Adding strictly correlated electrons to 10 sites of a triangular lattice

A finite lattice model has any number of electrons, at most one per site. Along two unit vectors at 60°, the sites are A (0,0), B (1,0), C (6,0), D (7,0), E (6,1), F (7,1), G (5,2), H (4,3), J (5,3), K (4,4):

  A B         C D
               E F
              G
             H J
              K

The Coulomb pair energy 36/r is rounded to w = 36, 21, 18, 14, 12, 10, 10, 7, 7, 7, 6, 6, 6, 6, 5, 5, 5, 5 at squared distances r² = 1, 3, 4, 7, 9, 12, 13, 25, 27, 28, 31, 36, 37, 39, 43, 48, 49, 57. For 0 ≤ x ≤ 0.8 the mean occupations are ρ = A 0.1, B x, C 0.4, D 0.3, E 0.4, F 0.2 + x, G 0.4, H 0.4, J 0.2 + x, K 0.3. A plan is a mixture of configurations (lists of occupied sites) with these means, and V(x) is the least mean repulsion of any plan.

The pair energies are
   B C  D  E  F  G  H  J  K
A 36 6  5  5  5  6  6  5  5
B    7  6  6  5  7  7  6  6
C      36 36 21 21 14 14 10
D         36 36 18 12 14 10
E            36 36 18 21 14
F               21 14 18 12
G                  36 36 21
H                     36 36
J                        36

Lower bounds. For a potential u on the sites, let c be the least of repulsion minus summed u over the 1024 configurations. Averaging over a plan gives V(x) ≥ c + Σ u_i ρ_i(x), a line of slope u_B + u_F + u_J. Each u below is optimal at the stated x, and a configuration that attains c is in brackets.
1. At x = 0, u = (10, 12, 50, 47, 61, 42, 61, 47, 50, 31) has c = 31 − 121 = −90 (AEJ) and Σuρ = 130.4 + 104x, so V ≥ 40.4 + 104x.
2. At x = 0.8, u = (26, 29, 87, 98, 112, 104, 104, 90, 108, 83) has c = 244 − 520 = −276 (ACEFJK) and Σuρ = 256.5 + 241x, so V ≥ −19.5 + 241x.
3. Lines 1 and 2 cross at x ≈ 0.44, where u = (21, 24, 59, 67, 82, 70, 80, 72, 78, 59) has c = 158 − 320 = −162 (ADEHJ) and Σuρ = 186.7 + 172x, so V ≥ 24.7 + 172x.
4. Lines 1 and 3 cross at x ≈ 0.23, where u = (16, 18, 55, 55, 74, 57, 72, 60, 64, 45) has c = 69 − 192 = −123 (ACFJ) and Σuρ = 160.2 + 139x, so V ≥ 37.2 + 139x.
5. Lines 2 and 3 cross at x ≈ 0.64, where u = (22, 25, 63, 74, 88, 80, 89, 75, 93, 68) has c = 153 − 347 = −194 (ACFGJ) and Σuρ = 205.4 + 198x, so V ≥ 11.4 + 198x.
6. Lines 1 and 4 cross at x ≈ 0.09, where u = (10, 12, 50, 47, 68, 49, 68, 54, 57, 38) has c = 31 − 135 = −104 (AEJ) and Σuρ = 143.7 + 118x, so V ≥ 39.7 + 118x.
7. Lines 3 and 4 cross at x ≈ 0.38, where u = (16, 19, 54, 60, 75, 63, 73, 65, 71, 52) has c = 86 − 222 = −136 (ADEJ) and Σuρ = 168.8 + 153x, so V ≥ 32.8 + 153x.
8. Lines 3 and 5 cross at x ≈ 0.51, where u = (21, 25, 59, 70, 84, 75, 84, 75, 88, 68) has c = 158 − 338 = −180 (ADEHJ) and Σuρ = 196.9 + 188x, so V ≥ 16.9 + 188x.
9. Lines 2 and 5 cross at x ≈ 0.72, where u = (22, 25, 83, 94, 108, 100, 100, 86, 104, 79) has c = 153 − 409 = −256 (ACFGJ) and Σuρ = 245.7 + 229x, so V ≥ −10.3 + 229x.
10. Lines 4 and 6 cross at x ≈ 0.12, where u = (16, 18, 55, 53, 74, 55, 74, 60, 62, 43) has c = 82 − 203 = −121 (ADEH) and Σuρ = 159 + 135x, so V ≥ 38 + 135x.
11. Lines 4 and 7 cross at x ≈ 0.31, where u = (16, 19, 56, 60, 75, 61, 73, 65, 69, 50) has c = 82 − 216 = −134 (ADEH) and Σuρ = 168.2 + 149x, so V ≥ 34.2 + 149x.
12. Lines 3 and 7 cross at x ≈ 0.43, where u = (16, 19, 54, 62, 77, 65, 75, 67, 73, 54) has c = 86 − 228 = −142 (ADEJ) and Σuρ = 173.2 + 157x, so V ≥ 31.2 + 157x.
13. Lines 3 and 8 cross at x ≈ 0.49, where u = (21, 25, 59, 68, 83, 72, 82, 74, 80, 61) has c = 158 − 326 = −168 (ADEHJ) and Σuρ = 190.4 + 177x, so V ≥ 22.4 + 177x.
14. Lines 3 and 13 cross at x = 0.46, where u = (21, 24, 58, 67, 82, 71, 81, 73, 79, 60) has c = 158 − 322 = −164 (ADEHJ) and Σuρ = 187.8 + 174x, so V ≥ 23.8 + 174x.

Upper bounds. At both ends, and wherever the highest line changes, a plan attains it:
x = 0: 0.2 CFH + 0.2 DGK + 0.1 AEJ + 0.1 CEH + 0.1 CGK + 0.1 DG + 0.1 EH + 0.1 EJ costs 0.2·49 + 0.2·49 + 0.1·31 + 0.1·68 + 0.1·52 + 0.1·18 + 0.1·18 + 0.1·21 = 40.4.
Lines 1 and 6, x = 0.7/14 = 0.05: 0.3 DGK + 0.2 CFH + 0.1 AEJ + 0.1 CEH + 0.1 EH + 0.05 BEJ + 0.05 CFG + 0.05 CGJ + 0.05 EJ costs 0.3·49 + 0.2·49 + 0.1·31 + 0.1·68 + 0.1·18 + 0.05·33 + 0.05·63 + 0.05·71 + 0.05·21 = 45.6.
Lines 6 and 10, x = 1.7/17 = 0.1: 0.3 DGK + 0.2 CFH + 0.1 AEJ + 0.1 BEJ + 0.1 CEH + 0.1 CFG + 0.1 EHJ costs 0.3·49 + 0.2·49 + 0.1·31 + 0.1·33 + 0.1·68 + 0.1·63 + 0.1·75 = 51.5.
Lines 10 and 4, x = 0.8/4 = 0.2: 0.2 BEJ + 0.2 CFGK + 0.2 CFH + 0.1 AEHJ + 0.1 DEH + 0.1 DGJ + 0.1 DGK costs 0.2·33 + 0.2·106 + 0.2·49 + 0.1·91 + 0.1·66 + 0.1·68 + 0.1·49 = 65.
Lines 4 and 11, x = 3/10 = 0.3: 0.2 BCFJ + 0.2 CFGK + 0.1 AEHJ + 0.1 BEFH + 0.1 DEH + 0.1 DGJ + 0.1 DGK + 0.1 EHJ costs 0.2·71 + 0.2·106 + 0.1·91 + 0.1·86 + 0.1·66 + 0.1·68 + 0.1·49 + 0.1·75 = 78.9.
Lines 11 and 7, x = 1.4/4 = 0.35: 0.2 CFGK + 0.15 BEFH + 0.1 AEHJ + 0.1 BCFJ + 0.1 BDEJ + 0.1 CFHJ + 0.1 DGJ + 0.1 DGK + 0.05 EHJ costs 0.2·106 + 0.15·86 + 0.1·91 + 0.1·71 + 0.1·89 + 0.1·117 + 0.1·68 + 0.1·49 + 0.05·75 = 86.35.
Lines 7 and 12, x = 1.6/4 = 0.4: 0.2 CFGK + 0.2 CFHJ + 0.1 AEHJ + 0.1 BDEJ + 0.1 BDGJ + 0.1 BEFH + 0.1 BEFJ + 0.1 DGK costs 0.2·106 + 0.2·117 + 0.1·91 + 0.1·89 + 0.1·87 + 0.1·86 + 0.1·92 + 0.1·49 = 94.
Lines 12 and 3, x = 6.5/15 = 13/30: 0.2 CFGK + 0.2 CFHJ + 1/6 BEFJ + 0.1 BDGJ + 1/15 AEHJ + 1/15 BDGK + 1/15 BEFH + 1/15 DEHJ + 1/30 ADGK + 1/30 BDEJ costs 0.2·106 + 0.2·117 + (1/6)·92 + 0.1·87 + (1/15)·91 + (1/15)·68 + (1/15)·86 + (1/15)·137 + (1/30)·65 + (1/30)·89 = 2977/30.
Lines 3 and 14, x = 0.9/2 = 0.45: 0.2 BEFJ + 0.2 CFGK + 0.2 CFHJ + 0.1 BDGJ + 0.1 BDGK + 0.05 ADEHJ + 0.05 AEHJ + 0.05 BEFH + 0.05 DEHJ costs 0.2·92 + 0.2·106 + 0.2·117 + 0.1·87 + 0.1·68 + 0.05·158 + 0.05·91 + 0.05·86 + 0.05·137 = 102.1.
Lines 14 and 13, x = 1.4/3 = 7/15: 0.2 BEFJ + 0.2 CFGK + 0.2 CFHJ + 0.1 ADEHJ + 0.1 BDGJ + 1/15 BDGK + 1/30 BEFH + 1/30 BEHJ + 1/30 BFGK + 1/30 DEHJ costs 0.2·92 + 0.2·106 + 0.2·117 + 0.1·158 + 0.1·87 + (1/15)·68 + (1/30)·86 + (1/30)·94 + (1/30)·72 + (1/30)·137 = 105.
Lines 13 and 8, x = 5.5/11 = 0.5: 0.2 BEFJ + 0.2 CFGK + 0.2 CFHJ + 0.1 ADEHJ + 0.1 BDEHJ + 0.1 BDGJ + 0.1 BFGK costs 0.2·92 + 0.2·106 + 0.2·117 + 0.1·158 + 0.1·162 + 0.1·87 + 0.1·72 = 110.9.
Lines 8 and 5, x = 5.5/10 = 0.55: 0.2 CFHJ + 0.15 BDGJ + 0.15 BEFHJ + 0.15 BEFJ + 0.15 CFGK + 0.05 ADEHJ + 0.05 ADEJK + 0.05 BCFGK + 0.05 BDFGK costs 0.2·117 + 0.15·87 + 0.15·167 + 0.15·92 + 0.15·106 + 0.05·158 + 0.05·151 + 0.05·131 + 0.05·142 = 120.3.
Lines 5 and 9, x = 21.7/31 = 0.7: 0.2 BDFGJ + 0.2 BEFHJ + 0.2 CFHJ + 0.1 ADEJK + 0.1 BCFGJ + 0.1 BCFGK + 0.1 BEFJK costs 0.2·167 + 0.2·167 + 0.2·117 + 0.1·151 + 0.1·156 + 0.1·131 + 0.1·160 = 150.
Lines 9 and 2, x = 9.2/12 = 23/30: 0.3 BEFHJ + 4/15 BDFGJ + 1/15 ACFJK + 1/15 BCFHJ + 1/15 BCFJK + 1/15 CEFJK + 1/15 CFGJK + 1/30 ADEHJ + 1/30 BCFGJ + 1/30 BCFGK costs 0.3·167 + (4/15)·167 + (1/15)·132 + (1/15)·142 + (1/15)·135 + (1/15)·218 + (1/15)·210 + (1/30)·158 + (1/30)·156 + (1/30)·131 = 2479/15.
x = 0.8: 0.3 BDFGJ + 0.3 BEFHJ + 0.1 ACEFJK + 0.1 BCFHJ + 0.1 BCFJK + 0.1 CFGJK costs 0.3·167 + 0.3·167 + 0.1·244 + 0.1·142 + 0.1·135 + 0.1·210 = 173.3.
Mixing neighbouring plans attains it in between, so V is exact throughout. Its greatest sag below its end-to-end chord is 13.15, and relative to that the largest gap was 107% with 2 lines, 37% with 3, 26% with 4, 6.9% with 5 or 6, 4.4% with 7 or 8, 2.5% with 9, 1.1% with 10, 1.0% with 11 or 12 and 0.15% with 13.

At a kink two potentials are optimal, so their difference stops a combination of counts n from fluctuating:
x | slope | in every optimal plan
0.05 | 104 → 118 | n(EFGHJK) = 2
0.1 | 118 → 135 | 6n(ABDEFGH) + 5n(CJK) = 17
0.2 | 135 → 139 | n(DFJK) − n(G) = 1
0.3 | 139 → 149 | 5n(DHJK) + 4n(F) + n(BCEG) = 11, and also n(DFHJK) = 2
0.35 | 149 → 153 | n(FJK) − n(C) = 1
0.4 | 153 → 157 | n(DEFGHJK) = 3
13/30 | 157 → 172 | n(ABCDEFGHJK) = 4
0.45 | 172 → 174 | n(FGHJK) − n(C) = 2
7/15 | 174 → 177 | n(BCDEFGHJK) = 4
0.5 | 177 → 188 | 8n(J) + 7n(K) + 3n(F) + 2n(DG) + n(EH) = 12, and also n(DF) = 1
0.55 | 188 → 198 | 5n(FGJ) + 4n(CDE) + n(A) = 14, and also n(AFGJ) = 2
0.7 | 198 → 229 | 20n(CDEF) + 11n(GHJK) = 62
23/30 | 229 → 241 | n(ABCDEFGHJK) = 5
For any bias b between 198 and 229, V(x) − bx is least at x = 0.7. Of the slope's overall rise of 137, the kinks where the total number is sharp carry 17 at x = 0.1 (three electrons), 15 at x = 13/30 (four electrons) and 12 at x = 23/30 (five electrons).